Bound states of a network with one attractive vertex and two leads

The wires are CE, CF of length 1; DE, DF, EF of length 2; AB, AD, BC of length 3. Half-infinite leads start at A (two of them). A continuous ψ has the energy ∫ψ′² + Σαψ(vertex)², with α = −3 at E; α = 0 at C, D and F; α = 2 at A and B. Count the levels λ = −κ² below the continuum, and bound them.

Bounds on λ and κ are rounded outwards (lower ones down, upper ones up), and for the supersolution κ coth κℓ is rounded down and κ/sinh κℓ up. Percentages come from the printed bounds, and are rounded up.

For given vertex values, named after the vertices, the least energy is approached with ψ linear on the wires and nearly constant on the leads:

8A²/3 + 8B²/3 + 7C²/3 + 4D²/3 − E² + 2F² − 2AB/3 − 2AD/3 − 2BC/3 − 2CE − 2CF − DE − DF − EF
= (8/3)(A − B/8 − D/8)² + (21/8)(B − 8C/63 − D/63)² + (433/189)(C − D/433 − 189E/433 − 189F/433)² + (559/433)(D − 435E/1118 − 435F/1118)² − (3649/2236)(E + 2531F/3649)² + (7857/3649)F².

With one negative square, there is exactly one negative level.

Cutting every wire at its midpoint lowers all levels, and forcing ψ = 0 at a vertex's neighbours raises the lowest. Either way, each attractive vertex is left at the centre of a star, whose κ solves one equation.

vertex | cut star | pinned star
E | κ[tanh(κ/2) + 2 tanh(κ)] = 3, κ ≤ 1.305 | κ[coth(κ) + 2 coth(2κ)] = 3, κ ≥ 0.828

So −1.71 ≤ λ₁ ≤ −0.685.

For given vertex values, the least energy plus κ²∫ψ² is a quadratic form. Its matrix Q has the diagonal α + κ×(leads) + Σκ coth κℓ and the off-diagonals −κ/sinh κℓ. At κ = 0.98, (κ coth κℓ, κ/sinh κℓ) is (1.301, 0.857) for ℓ = 1; (1.019, 0.282) for ℓ = 2; (0.985, 0.104) for ℓ = 3. Rounded down and applied to (1, 1, 15, 6, 51, 9), Q gives

A: 5.930×1 − 0.104×(1 + 6) = 5.202
B: 3.970×1 − 0.104×(1 + 15) = 2.306
C: 3.587×15 − 0.104×1 − 0.857×(51 + 9) = 2.281
D: 3.023×6 − 0.104×1 − 0.282×(51 + 9) = 1.114
E: 0.339×51 − 0.857×15 − 0.282×(6 + 9) = 0.204
F: 3.339×9 − 0.857×15 − 0.282×(6 + 51) = 1.122

Such a positive vector with no negative row (a supersolution) makes Q positive semidefinite, so λ₁ ≥ −0.9604. In general Q has one negative pivot for each level below −κ². Take the pivots from A to F.

At κ = 0.972 they are 5.90, 3.95, 3.57, 3.00, 0.089, 0.070, and at 0.971 the negative one is F's −0.033, so −0.9448 ≤ λ₁ ≤ −0.9428.

Against that upper bound, κ² of the deepest cut star overstates the binding energy by at most 81%, and the supersolution, with κ set just above the numerical ground state's, overstates it by at most 1.9%.

With R the inverse of the zero-energy form's matrix, changing one α by −1/Rᵥᵥ makes that form singular, and a level passes through zero.

vertex | α | Rᵥᵥ | the count becomes
A | 2 | 38/97 | 2 for α < −21/38 ≈ −0.553
B | 2 | 337/873 | 2 for α < −199/337 ≈ −0.591
C | 0 | 286/873 | 2 for α < −873/286 ≈ −3.05
D | 0 | 601/873 | 2 for α < −873/601 ≈ −1.45
E | −3 | −0.389334 | 0 for α ≥ about −0.432
F | 0 | 0.4644 | 2 for α < about −2.15